Which orbitals give the best lower bound from a few operators: the π electrons of the molecule SC1=NC1

The molecule C₂H₃NS (SMILES SC1=NC1, with its heavy atoms numbered from the left). Bond lengths in Å: C2–N 1.26. We keep 4 electrons in 3 localized RHF/6-31G orbitals, and freeze the other 34. Filled in the mean field: 1 = π(C2–N), 2 = p(S). Empty: 3 = π*(C2–N).

Let a_p and b_p remove an up and a down electron from orbital p, and E_pq = a_p†a_q + b_p†b_q. Then H = Σ h_pq E_pq + ½ Σ (pq|rs) (E_pq E_rs − δ_qr E_ps) is defined by these rounded integrals, with h_pq = h_qp and (pq|rs) = (qp|rs) = (rs|pq). Any others are set to zero. That can drop small repulsion integrals. With that and the rounding, this H is only a model of the active space. Energies are in millihartree.
h11 = −1423, h22 = −1329, h33 = −1120, h12 = −68, h13 = −48, h23 = −37
(11|11) = 502, (11|22) = 225, (11|33) = 493, (22|22) = 455, (22|33) = 261, (33|33) = 518
(12|12) = 8, (13|13) = 153, (23|23) = 28
(11|12) = −7, (11|13) = −42, (11|23) = 60, (22|12) = 11, (22|13) = 45, (22|23) = −50, (33|12) = 3, (33|13) = 3, (33|23) = 57
(12|13) = 33, (13|23) = −7

E₀ is the lowest energy of this finite-basis H for 4 electrons with total spin 0. ⟨H⟩ is linear in the moments γ_pq = ⟨E_pq⟩ and Γ(pq|rs) = ⟨E_pq E_rs⟩ − δ_qr γ_ps, the spin-free one- and two-electron reduced density matrices (RDMs). As H is real, we can take the state to be real, with γ_pq = γ_qp and Γ(pq|rs) = Γ(rs|pq) = Γ(qp|sr). Minimizing ⟨H⟩ over all values of the moments that meet a chosen set of necessary conditions is a semidefinite program, and gives a lower bound (the variational 2-RDM method, or bootstrap).

Our operators are the excitations E_pq, the triplet excitations M_pq = √6 b_p†a_q, the singlet pairs S_pq = b_q a_p + b_p a_q, the triplet pairs T_pq = √6 a_q a_p, the hole pairs S† and T†, and c_p = √2 a_p and c†. The square roots only clear fractions. Averaging a state over all directions of its spin leaves γ and Γ unchanged, so we always do so, for trial states too. Then γ and Γ determine the averages of our operators' products. Normal ordering gives
⟨E_pq†E_rs⟩ = δ_pr γ_qs + Γ(qp|rs)
⟨M_pq†M_rs⟩ = 3δ_pr γ_qs − Γ(qp|rs) − 2Γ(qs|rp)
⟨S_pq†S_rs⟩ = Γ(pr|qs) + Γ(ps|qr)
⟨T_pq†T_rs⟩ = Γ(pr|qs) − Γ(ps|qr)
For holes, add 2δ_pq w_rs + 2δ_rs w_pq − δ_ps w_rq − δ_rq w_ps to each Γ(pq|rs), where w = δ − γ.

The N-representability conditions that we impose are:
- Sum rules, two for the number of electrons and one for the total spin: R = Σ γ_pp − 4, R_pq = Σ_r Γ(pq|rr) − 3γ_pq and V_pq = Σ_r Γ(pr|rq) are zero.
- Box bounds: 0 ≤ γ_pp ≤ 2, 0 ≤ Γ(pp|qq) ≤ 4, and any other γ is within ±1 and Γ within ±2.
- ⟨A†A⟩ ≥ 0 for each single operator A above.
- The square O†O has ⟨O†O⟩ ≥ 0 for every real combination O of the operators in a chosen basis, so that their moment matrix ⟨A†B⟩ is positive semidefinite. It has a block for each type of operator, and the constant 1 counts as type E. Complete blocks give the P (S, T), Q (S†, T†) and G (E, M) conditions. With only two holes, Q alone would already be exact.

This H is small enough to diagonalize, so we do that first. To make a trial state, we take the main kets of the exact lowest state, and optimize and round their amplitudes. This trial state, which we don't normalize, gives an upper bound. In its kets, pq creates the singlet pair a_p†b_q† + a_q†b_p†, and pp creates a_p†b_p†.
ψ = 100|11 22⟩ − 21|22 33⟩ − 2|11 33⟩ − 2|12 33⟩ + 2|13 22⟩
Its energy is U ≈ −3695.506, and its correlation energy, counted from its first ket, is 33. The orbitals hold 1.91, 2.00 and 0.09 electrons. By the gap we mean U minus the lower bound, and by a gain or loss a rise or fall of the lower bound. We also solve with complete blocks beforehand, and use that bound and E₀ to judge our progress and decide when to stop.

We start with an empty basis. The bound is then −5328.

A complete block is the same condition in any orbitals, but a few operators are not, and nor are the box bounds. We add up to 13 operators in these orbitals, and then start again in atom-centred orbitals and delocalized orbitals that span the same space. To set that budget, we made a first run in each set of orbitals, not shown here. Each could go past 13 operators while its gap was still large, but had to stop once it had 25 or more. They added 10, 13 and 13 respectively. We took the smallest number, but at least 13. At each step we look for single operators or small groups that would rule out the current minimizer, and shortlist them, mainly by cheap estimates that use ψ. We try each candidate by solving again, and keep the one that raises the bound most per operator. Those that we show or work through are picked afterwards: the winner, and a sample that favours large gains and violations. Choices are made before rounding, and ties or very near ties are broken arbitrarily. Gains, losses and computed bounds follow from the rounded gaps, so a very small gain or loss shows as zero. Moments, matrix entries, weights and other diagnostics are each rounded from unrounded values, so they can disagree in the last digits, or show as zero when small. Numbers are computed in floating point unless they are called proved. Proved bounds are rounded outwards, and the windows between them come from the printed numbers, as do percentages. By the minimizer we mean the optimal moments, taken near their analytic centre if they aren't unique.

In tables, O combines the new operators, and perhaps some already in the basis, so that its square has a negative average at the minimizer.

Steps 1 and 2, showing only what we keep:
step | gap | add | O | ⟨O†O⟩ | in ψ | gain
1 | 1632 | M22, M23 | M22 + M23 | −16 | <0.1 | 475
2 | 1157 | M21 | M21 − M22 | −12 | 0 | 234

The dual solution is a certificate: it writes ⟨H⟩ as the bound plus nonnegative terms, such as weighted squares. A term's slack is its value in ψ, so the slacks add up to the gap and show where the bound, or ψ, falls short. In a tight certificate, an operator's square can therefore have a large weight only if the operator nearly annihilates ψ. A certificate's split into squares isn't unique, so squares that we quote in different places can come from different splits.

Step 3. The gap is 923. We try 22 candidates, and show 6.
Terms with most slack, taking at most one from each block: 153(2 + Γ(13|13)) has 245; 90(2 + Γ(13|33)) has 179; 66(2 + Γ(12|13)) has 132.
The off-diagonal moments that lower the minimizer's energy most, relative to ψ, are Γ(13|13) = −2 (−0.40 in ψ; coefficient 153 in ⟨H⟩, counting every term with this moment), Γ(11|23) = −2 (0.00 in ψ; coefficient 120 in ⟨H⟩), γ12 = 1 (0.01 in ψ; coefficient −136 in ⟨H⟩) and Γ(12|13) = −2 (0.00 in ψ; coefficient 66 in ⟨H⟩).
add | O | ⟨O†O⟩ | in ψ | gain
E13, E33 | E13 + E33 | −4.0 | 0.24 | 180
M11 | M11 − M23 | −12 | <0.1 | 150
M12 | M12 − M21 | −12 | 0.3 | 98
M13, M31, M32 | M13 − 0.6 M31 + 0.6 M32 | −12 | 2.8 | 609
M33 | M23 + M33 | −12 | <0.1 | 150
S11, S33 | S33 + 0.6 S11 | −3.4 | 0.59 | 263
We keep M13, M31 and M32. The new certificate has M32 in the square of M22 − 0.39 M23 + 0.34 M13 + 0.32 M32 + …, with weight 37, and its cross terms with M32 supply all of the coefficient 28 of Γ(23|23) in ⟨H⟩.

Step 4. The gap is 314. We try 22 candidates.
Terms with most slack: 90(2 + Γ(13|33)) has 179; 39(2 + Γ(13|32)) has 78.
Off the diagonal, the energy is lowered most by γ12 = 0.99 (0.01 in ψ; coefficient −136 in ⟨H⟩), Γ(11|13) = 1.60 (0.04 in ψ; coefficient −84 in ⟨H⟩) and Γ(13|22) = −0.85 (0.06 in ψ; coefficient 90 in ⟨H⟩).
As a check, we then solve for each operator not yet in block M, with these gains: M11 → 297; M12 → 132; M33 → 297.
The best of these is also the best of our candidates. We keep M11, which flips the spin in π(C2–N). The new certificate has M11 in the square of M11 + 0.83 M22 − 0.11 M23 + 0.008 M32 + …, with weight 139, and its cross terms with M11 supply 57 of the coefficient 66 of Γ(12|31) in ⟨H⟩.

Steps 5 and 6, showing only what we keep:
step | gap | add | O | ⟨O†O⟩ | in ψ | gain
5 | 17.19 | M12 | M12 − M21 | −12 | 0.3 | 16.29
6 | 0.904 | S11†, S33† | S11† + 0.2 S33† | −0.010 | 0.0004 | 0.681

With 10 operators added, the bound is −3695.729 and the gap is 0.223. We stop here, because little is left to gain in this way.

For a proof in whole numbers, we take the conditions that we chose, and leave out operators or split blocks wherever that loses little. We then search for whole numbers near their sum-of-squares certificate for 400⟨H⟩, by lattice reduction and simulated annealing, having found nothing good enough for 10⟨H⟩, 20⟨H⟩, 40⟨H⟩ or 100⟨H⟩. Each Gram matrix Z below is given by its lower triangle. It is positive semidefinite, since in Gaussian elimination every pivot is positive, and so Σ Z_AB ⟨A†B⟩ ≥ 0.

M23: 80066
M11: −4942 70605
M22: 15075 54462 55660
M13: 4219 6003 2265 6817
M21: −8799 6778 2730 −4437 6310
M31: 895 −3 931 −1164 808 255
M12: −57 −2215 −567 −378 −533 37 241
M32: −1867 −288 −808 38 57 −56 3 51
Pivots: 80066, 70300, 9175, 4728, 33, 0.006, 0.33, 0.003

S11†: 65285
S33†: 13554 2814
Pivots: 65285, 0.02

Sum rules: −301466 R + 79368 R11 + 19052 R12 + 7208 R13 + 132658 R22 + 39260 R23 + 131976 R33 + 102277 V11 + 2726 V12 − 4808 V13 + 125322 V22 + 6340 V23 − 34005 V33
Subtract the averages of all these from 400⟨H⟩. For example, these coefficients of 400⟨H⟩ split as follows:
γ12: −54400 = 2754 (M) − 57156 (sum rules) + 2 (remainder)
γ13: −38400 = −16776 (M) − 21624 (sum rules)
Γ(11|13): −33600 = −36000 (M) + 2400 (sum rules)
Γ(12|21): 3200 = −224399 (M) + 227599 (sum rules)
Γ(13|13): 61200 = 6984 (M) + 54216 (S†)
Γ(13|22): 36000 = 28792 (M) + 7208 (sum rules)
Γ(13|23): −5600 = −5598 (M) − 2 (remainder)
Γ(23|23): 11200 = 11202 (M) − 2 (remainder)
Γ(23|32): 11200 = −80117 (M) + 91317 (sum rules)
The remainder is −1478260 + 2γ12 − 16γ22 − 2γ23 + γ33 + 2Γ(12|12) − 2Γ(13|23) + 2Γ(22|23) − 2Γ(23|23) + Γ(33|33), which by the box bounds is at least −1478312.
So E₀ ≥ −1478312/400. The computed bound was −3695.729, so this shorter proof gives up 0.051.

With the trial state, we have proved −3695.780 ≤ E₀ ≤ −3695.506, a window of 0.274, or 0.83% of ψ's correlation energy. Our earlier diagonalization gave E₀ ≈ −3695.621, so the lower bound is off by 0.159 and the upper by 0.115.

Now take atom-centred orbitals. In terms of the first set of orbitals χ, they are:
1 = p(S) ≈ 0.97χ2 − 0.23χ3
2 = p(C2) ≈ 0.65χ1 + 0.18χ2 + 0.74χ3
3 = p(N) ≈ 0.76χ1 − 0.14χ2 − 0.63χ3
The integrals are rounded afresh, so E₀ may change a little:
h11 = −1299, h22 = −1328, h33 = −1245, h12 = −95, h13 = 11, h23 = −146
(11|11) = 481, (11|22) = 272, (11|33) = 175, (22|22) = 642, (22|33) = 351, (33|33) = 713
(12|12) = 3, (23|23) = 5
(11|13) = 4, (11|23) = −4, (22|12) = −6, (22|23) = −12, (33|12) = −5, (33|13) = 7, (33|23) = −15

As before, we first diagonalize H, solve with complete blocks, and make a trial state:
ψ = 100|11 23⟩ + 78|11 33⟩ + 52|11 22⟩ − 29|13 22⟩ + 26|12 33⟩ + 5|22 33⟩
Its energy is U ≈ −3697.014, and its correlation energy, counted from the determinant of its most occupied natural orbitals, is 33. The orbitals hold 1.90, 0.95 and 1.15 electrons.

With the same starting basis, the bound is −4103.

Step 1. The gap is 406. We try 22 candidates, and show 10.
(a) The minimizer has Γ(12|33) = 2 (0.45 in ψ; coefficient −10 in ⟨H⟩), Γ(13|32) = −1 (−0.50 in ψ; coefficient 0 in ⟨H⟩), Γ(11|33) = 2, Γ(13|31) = −1, Γ(22|33) = 1 and Γ(23|32) = 1. For O = T23 − 0.6 T13,
⟨O†O⟩ = [Γ(22|33) − Γ(23|32)] + 0.36[Γ(11|33) − Γ(13|31)] − 1.2[Γ(12|33) − Γ(13|32)] = 0.00 + 1.08 − 3.60 = −2.52, against 0.28 in ψ.
Adding T13 and T23 would constrain Γ(12|33), whose box-bound term has slack 15. They gain 174.
(b) The minimizer has Γ(12|23) = 2 (0.43 in ψ; coefficient 0 in ⟨H⟩) and Γ(12|33) = 2 (0.45 in ψ; coefficient −10 in ⟨H⟩). For A = T23, B = T12 and C = T13,
⟨A†A⟩ = Γ(22|33) − Γ(23|32) = 0
⟨A†B⟩ = Γ(12|23) − Γ(13|22) = 3, ⟨B†B⟩ = Γ(11|22) − Γ(12|21) = 3
⟨A†C⟩ = Γ(12|33) − Γ(13|32) = 3, ⟨B†C⟩ = Γ(11|23) − Γ(12|31) = 3, ⟨C†C⟩ = Γ(11|33) − Γ(13|31) = 3
So O = A − 0.4B − 0.4C has ⟨O†O⟩ = −2.9, against 0.63 in ψ.
Adding T12, T13 and T23 would constrain Γ(12|31), Γ(12|33) and Γ(12|23), whose box-bound terms have slack 17 + 15 + 13 = 45. They gain 202.
Gains from other candidates: the constant and E12 → 143; E21 and E22 → 24; M11 and M12 → 22; M11 and M23 → 16; M23 and M32 → 10; S12† and S13† → 16; c1, c2 and c3 → 66; c1† and c2† → 174.
We keep T13 and T23. To see why T23 and T13 go together, note that T23|13 22⟩ = −T13|11 23⟩. These kets have amplitudes −29 and 100 in ψ, so they cancel in T23 − 0.29 T13. Its square averages to 0.0034 in ψ, against 0.29 for T23 alone. The new certificate has T13 in the square of T23 − 0.33 T13, with weight 111.

Step 2. The gap is 232.2. We try 22 candidates.
Off the diagonal, the energy is lowered most by Γ(23|33) = 2 (0.54 in ψ; coefficient −30 in ⟨H⟩), γ23 = 1 (0.86 in ψ; coefficient −292 in ⟨H⟩) and Γ(13|33) = −2 (−0.17 in ψ; coefficient 14 in ⟨H⟩).
As a check, we then solve for each operator not yet in block T, with these gains: T12 → 28.1.
The best of these is also the best of our candidates. We keep T12, which takes a triplet pair from p(S) and p(C2). The operator T12 − 0.9 T13 takes an electron from the antibonding combination of p(C2) and p(N), φ2 − 0.9φ3 (where φ_p is orbital p), which holds only 0.18 electrons. So its square averages to only 0.45 in ψ, against 2.6 for T12 alone. The new certificate has T12 in the square of T13 − 0.99 T12 + 0.07 T23, with weight 53.

Steps 3 to 7, showing only what we keep:
step | gap | add | O | ⟨O†O⟩ | in ψ | gain
3 | 204.1 | M11, M12, M32 | M12 − 0.9 M11 + 0.8 M32 | −23 | 1.1 | 50.2
4 | 153.9 | M13, M23, M33 | M13 − M23 − 0.9 M33 | −28 | <0.1 | 132.8
5 | 21.07 | M21 | M12 − 0.8 M21 | −7.4 | 2.2 | 15.68
6 | 5.39 | M31 | M32 − 0.5 M33 − 0.3 M31 | −0.061 | 0.0012 | 4.92
7 | 0.474 | S11†, S23† | S11† + 0.06 S23† | −0.0050 | 0.00013 | 0.468

With 13 operators added, the bound is −3697.020 and the gap is 0.006.

For a proof in whole numbers, we take the conditions that we chose, and leave out operators or split blocks wherever that loses little. We then search for whole numbers near their sum-of-squares certificate for 400⟨H⟩, by lattice reduction and simulated annealing, having found nothing good enough for 10⟨H⟩, 20⟨H⟩, 40⟨H⟩ or 100⟨H⟩. Each Gram matrix Z below is given by its lower triangle. It is positive semidefinite, since in Gaussian elimination every pivot is positive, and so Σ Z_AB ⟨A†B⟩ ≥ 0.

M32: 40154
M11: −12757 32855
M23: −333 25274 30590
M12: 769 −10051 3256 27886
M33: −21316 27535 21716 −2264 27775
M13: −159 6300 4749 −14400 3131 18556
M31: −10929 2785 159 858 5554 0 3046
M21: −3256 9251 8849 −200 8311 1172 816 2944
Pivots: 40154, 28802, 8594, 8244, 115, 3.2, 0.94, 0.14

S11†: 60337
S23†: 3045 154
Pivots: 60337, 0.33

Sum rules: −309287 R + 28500 R11 − 16626 R12 + 38472 R13 + 141960 R22 − 32500 R23 + 139774 R33 + 45591 V11 + 11826 V12 + 19238 V13 − 13561 V22 + 22900 V23 + 86151 V33
Subtract the averages of all these from 400⟨H⟩. For example, these coefficients of 400⟨H⟩ split as follows:
γ12: −76000 = −125880 (M) + 49878 (sum rules) + 2 (remainder)
γ13: 8800 = 124218 (M) − 115416 (sum rules) − 2 (remainder)
γ23: −116800 = −214296 (M) + 97500 (sum rules) − 4 (remainder)
Γ(11|23): −3200 = 29302 (M) − 32500 (sum rules) − 2 (remainder)
Γ(12|33): −4000 = 12626 (M) − 16626 (sum rules)
Γ(22|23): −9600 = −9600 (sum rules)
Γ(23|32): 2000 = −70744 (M) + 154 (S†) + 72590 (sum rules)
Γ(23|33): −12000 = −2400 (M) − 9600 (sum rules)
The remainder is −1478804 + 2γ12 − 2γ13 + γ22 − 4γ23 − 2Γ(11|23) − 2Γ(12|23) + 2Γ(13|32) + Γ(22|22) + 2Γ(23|23), which by the box bounds is at least −1478828.
So E₀ ≥ −1478828/400. The computed bound was −3697.020, so this shorter proof gives up 0.050.

With the trial state, we have proved −3697.070 ≤ E₀ ≤ −3697.013, a window of 0.057, or 0.17% of ψ's correlation energy. Our earlier diagonalization gave E₀ ≈ −3697.019, so the lower bound is off by 0.051 and the upper by 0.006.

Now take delocalized orbitals. In terms of the first set of orbitals χ, they are:
1 = p(S) + p(C2) + p(N) ≈ 0.82χ1 + 0.57χ2
2 = p(S) − p(N) ≈ −0.57χ1 + 0.82χ2
3 = p(C2) − p(N) ≈ χ3
The integrals are rounded afresh, so E₀ may change a little:
h11 = −1456, h22 = −1296, h33 = −1120, h12 = 21, h13 = −61, h23 = −3
(11|11) = 380, (11|22) = 335, (11|33) = 421, (22|22) = 356, (22|33) = 333, (33|33) = 518
(12|12) = 118, (13|13) = 106, (23|23) = 75
(11|12) = −43, (11|13) = 28, (11|23) = 11, (22|12) = 22, (22|13) = −20, (22|23) = −4, (33|12) = −107, (33|13) = 35, (33|23) = 45
(12|13) = 14, (12|23) = −72, (13|23) = −61

As before, we first diagonalize H, solve with complete blocks, and make a trial state:
ψ = 200|11 22⟩ − 25|22 33⟩ − 20|11 33⟩ − 19|12 33⟩ − 4|11 23⟩
Its energy is U ≈ −3696.408, and its correlation energy, counted from its first ket, is 32. The orbitals hold 1.95, 1.96 and 0.08 electrons, each rounded separately.

With the same starting basis, the bound is −6354.

Steps 1 and 2, showing only what we keep:
step | gap | add | O | ⟨O†O⟩ | in ψ | gain
1 | 2658 | E12, E21, E23, E33 | E12 + E21 − E23 − E33 | −24 | <0.1 | 1524
2 | 1134 | E22 | E21 + 0.5 E22 | −1.7 | 1.1 | 336

Step 3. The gap is 798. We try 22 candidates, and show 12.
(a) The minimizer has Γ(13|32) = 2 (−0.04 in ψ; coefficient −122 in ⟨H⟩) and Γ(13|23) = 2 (0.18 in ψ; coefficient −122 in ⟨H⟩). For A = E13, B = E23, C = E31 and D = E32,
⟨A†A⟩ = γ33 + Γ(13|31) = 0.02
⟨A†B⟩ = Γ(13|32) = 2, ⟨B†B⟩ = γ33 + Γ(23|32) = 0.66
⟨A†C⟩ = Γ(13|13) = −2, ⟨B†C⟩ = Γ(13|23) = 2, ⟨C†C⟩ = γ11 + Γ(13|31) = 1.64
⟨A†D⟩ = Γ(13|23) = 2, ⟨B†D⟩ = Γ(23|23) = −2, ⟨C†D⟩ = γ12 + Γ(13|32) = 1.35, ⟨D†D⟩ = γ22 + Γ(23|32) = 1.96
So O = A − 0.9B + 0.8C − 0.7D has ⟨O†O⟩ = −14, against 1.2 in ψ.
Adding E13, E31 and E32 would constrain Γ(13|23), Γ(13|13), Γ(23|23), Γ(12|13) and 2 more, whose box-bound terms have slack 222 + 187 + 136 + 56 + 40 = 641. They gain 713, and separately they gain 162, 219 and 138.
(b) The minimizer has Γ(12|13) = −2 (0.00 in ψ; coefficient 28 in ⟨H⟩), Γ(13|23) = 2 (0.18 in ψ; coefficient −122 in ⟨H⟩), γ11 = 1.98, γ22 = 1.66, γ33 = 0.36, Γ(12|21) = −1.61, Γ(12|32) = 0.16, Γ(13|31) = −0.34 and Γ(23|32) = 0.30. For O = E12 + E31 − 0.8 E23,
⟨O†O⟩ = [γ22 + Γ(12|21)] + [γ11 + Γ(13|31)] + 0.64[γ33 + Γ(23|32)] + 2Γ(12|13) − 1.6Γ(12|32) − 1.6Γ(13|23) = 0.05 + 1.64 + 0.42 − 4.00 − 0.26 − 3.20 = −5.35, against 1.7 in ψ.
Adding E31 would constrain Γ(13|23), Γ(12|13) and Γ(13|33), whose box-bound terms have slack 222 + 56 + 24 = 302. It gains 219.
Gains from other candidates: the constant → 103; E11 → 103; E13 → 162; E32 → 138; M13, M21 and M33 → 127; M13 and M33 → 26; M23 and M31 → 167; S12 and S33 → 183; S12† and S33† → 208; S22† and S33† → 112.
We keep E13, E31 and E32.

If a square averages to −v at the minimizer, forcing it up to zero should raise the bound by about kv²/2, where k is its stiffness. A new operator often gains more than that, since it allows other squares too. One extra solve gives the stiffness of every square: 1/k = gᵀ(∇²Φ)⁻¹g, where g is the gradient of that average with respect to the independent moments, and Φ = −μ Σ log det is the interior-point solver's barrier, summed over the blocks and scalar inequalities, at the central path's point with μ = gap/200. These estimates can be a poor guide, so we leave them out at steps where box bounds account for much of the gap, and out of a step's table, or its set of worked examples, if that has an estimate far above the gap.

Step 4. The gap is 85.0. We try 22 candidates, and show 10.
Terms with most slack: the square of E21 + E12 − 0.47 E33 + 0.33 E22 + … with weight 103 has 57.
(a) The minimizer has Γ(12|22) = −0.62 (0.02 in ψ; coefficient 44 in ⟨H⟩), γ12 = 0.06, γ22 = 1.89, Γ(12|21) = −1.78 and Γ(22|22) = 1.78. For O = E12 + 0.6 E22 − 0.9,
⟨O†O⟩ = [γ22 + Γ(12|21)] + 0.36[γ22 + Γ(22|22)] + 0.81 + 1.2Γ(12|22) − 1.8γ12 − 1.08γ22 = 0.11 + 1.32 + 0.81 − 0.74 − 0.11 − 2.04 = −0.65, against 0.11 in ψ.
Adding the constant would give the enlarged matrix the lowest eigenvalue −0.40, whose eigenvector's square has stiffness 1700, which suggests a gain of 136, except that a gain can't exceed the gap. It gains 65.5.
(b) The minimizer has Γ(11|12) = 0.81 (0.02 in ψ; coefficient −86 in ⟨H⟩), γ11 = 1.89, Γ(11|11) = 1.79 and Γ(11|22) = 3.58. For O = S11† − S12†,
⟨O†O⟩ = [4 − 4γ11 + 2Γ(11|11)] + [2 − γ11 − γ22 + Γ(11|22) + Γ(12|21)] − 2[2Γ(11|12) − 2γ12] = 0.02 + 0.02 − 3.00 = −2.96, against 0.19 in ψ.
Adding S11† and S12† would give eigenvalue −1.5 and stiffness 90, so we expect 101, except that a gain can't exceed the gap. They gain 63.9.
(c) For O = E12 − 0.7 E11 + 0.7 E22,
⟨O†O⟩ = [γ22 + Γ(12|21)] + 0.49[γ11 + Γ(11|11)] + 0.49[γ22 + Γ(22|22)] − 1.4[γ12 + Γ(11|12)] + 1.4Γ(12|22) − 0.98Γ(11|22) = 0.11 + 1.80 + 1.80 − 1.22 − 0.87 − 3.51 = −1.89, against 0.06 in ψ.
Adding E11 would give eigenvalue −1.3 and stiffness 120, so we expect 101, except that a gain can't exceed the gap. It gains 65.5.
Gains from other candidates: M11 and M21 → 60.6; M21 and M23 → 4.6; S11†, S12† and S22† → 66.4; S11† and S22† → 13.1; S11† and S33† → 9.8; S12† and S22† → 65.1; S12† and S23† → 4.6.
We keep the constant.

Step 5. The gap is 19.49. We try 22 candidates, and show 8.
Off the diagonal, the energy is lowered most by Γ(13|13) = −0.42 (−0.24 in ψ; coefficient 106 in ⟨H⟩), Γ(23|23) = −0.42 (−0.19 in ψ; coefficient 75 in ⟨H⟩) and Γ(12|12) = −0.01 (0.02 in ψ; coefficient 118 in ⟨H⟩).
add | lowest eigenvector of the enlarged matrix | eigenvalue −v | eigenvector's square in ψ | k | kv²/2 | gain
M13, M31 | M13 − 0.2 M31 | −0.28 | 0.10 | 140 | 5.5 | 7.62
M23, M31, M32 | M23 − 0.2 M32 + 0.1 M31 | −0.35 | 0.080 | 98 | 6.0 | 7.97
M23, M32 | M23 − 0.2 M32 | −0.28 | 0.13 | 94 | 3.7 | 5.61
S11, S22, S33 | S33 + 0.2 S22 + 0.2 S11 | −0.35 | 0.13 | 140 | 8.6 | 11.95
S22, S33 | S33 + 0.2 S22 | −0.18 | 0.17 | 220 | 3.6 | 5.52
S11†, S12†, S33† | 0.9 S11† − 0.4 S12† + 0.2 S33† | −0.24 | 0.032 | 270 | 7.8 | 11.27
S11†, S22†, S33† | 0.7 S22† + 0.7 S11† + 0.3 S33† | −0.39 | 0.073 | 87 | 6.6 | 13.84
S12†, S33† | S12† − 0.1 S33† | −0.049 | 0.0018 | 1300 | 1.6 | 3.12
We keep S11†, S22† and S33†. Note that S11†|22 33⟩ = S33†|11 22⟩. These kets have amplitudes −25 and 200 in ψ, so they cancel in S11† + 0.12 S33†. Its square averages to 0.00010 in ψ, against 0.060 for S11† alone. The new certificate has S33† in the square of S11† + 0.71 S22† + 0.19 S33†, with weight 49, and its cross terms with S33† supply 37 of the coefficient 106 of Γ(13|13) in ⟨H⟩.

Step 6. The gap is 5.65. We try 3 candidates.
Terms with most slack: the square of S12† with weight 78 has 2.7; the square of E13 − 0.63 E23 + 0.33 E12 − 0.21 E32 + … with weight 169 has 2.0.
As a check, we then solve for each operator not yet in block S†, with these gains: S12† → 4.40; S13† → 0.01; S23† → 0.04.
The best of these is also the best of our candidates. We keep S12†. The operator S12† + 1.1 S22† puts an electron into the combination of orbitals φ1 + 1.1φ2, which already holds 2.00 electrons. So its square averages to only 0.00086 in ψ, against 0.035 for S12† alone. The new certificate has S12† in the square of S12† + 0.31 S22† + 0.19 S11† − 0.04 S33†, with weight 208, and its cross terms with S12† supply −30 of the coefficient −122 of Γ(13|23) in ⟨H⟩.

With 13 operators added, the bound is −3697.661 and the gap is 1.253.

The sum-of-squares certificate for the conditions that we chose, rounded to rational numbers and verified in exact arithmetic, proves E₀ ≥ −3697.661. These are some of its main squares:
weight | operator | slack
255 | E13 − 0.16 E22 + 0.14 E31 + 0.3 + … | 0.66
188 | E23 − 0.36 E21 − 0.34 E12 + 0.27 + … | 0.54
79 | S11† + 0.13 S33† + 0.07 S22† | 0.002
Note that E13|22 33⟩ = E31|11 22⟩. These kets have amplitudes −25 and 200 in ψ, so they cancel in E13 + 0.12 E31. Its square averages to 0.017 in ψ, against 0.047 for E13 alone.

With the trial state, we have proved −3697.661 ≤ E₀ ≤ −3696.408, a window of 1.253, or 3.9% of ψ's correlation energy. Our earlier diagonalization gave E₀ ≈ −3696.566, so the lower bound is off by 1.095 and the upper by 0.158.

Each set of orbitals has its own trial state, and complete blocks would leave them gaps of 0.115, 0.005 and 0.158. So to compare them, we give how far each gap is above that:
operators added, at most | localized orbitals | atom-centred orbitals | delocalized orbitals
0 | 1632 | 406 | 2658
3 | 923 | 204.1 | 2658
5 | 923 | 204.1 | 798
8 | 0.789 | 153.9 | 84.8
10 | 0.108 | 5.38 | 19.33
13 | 0.108 | 0.001 | 1.095
The search in localized orbitals stopped at 10 operators, so its column can't improve beyond that.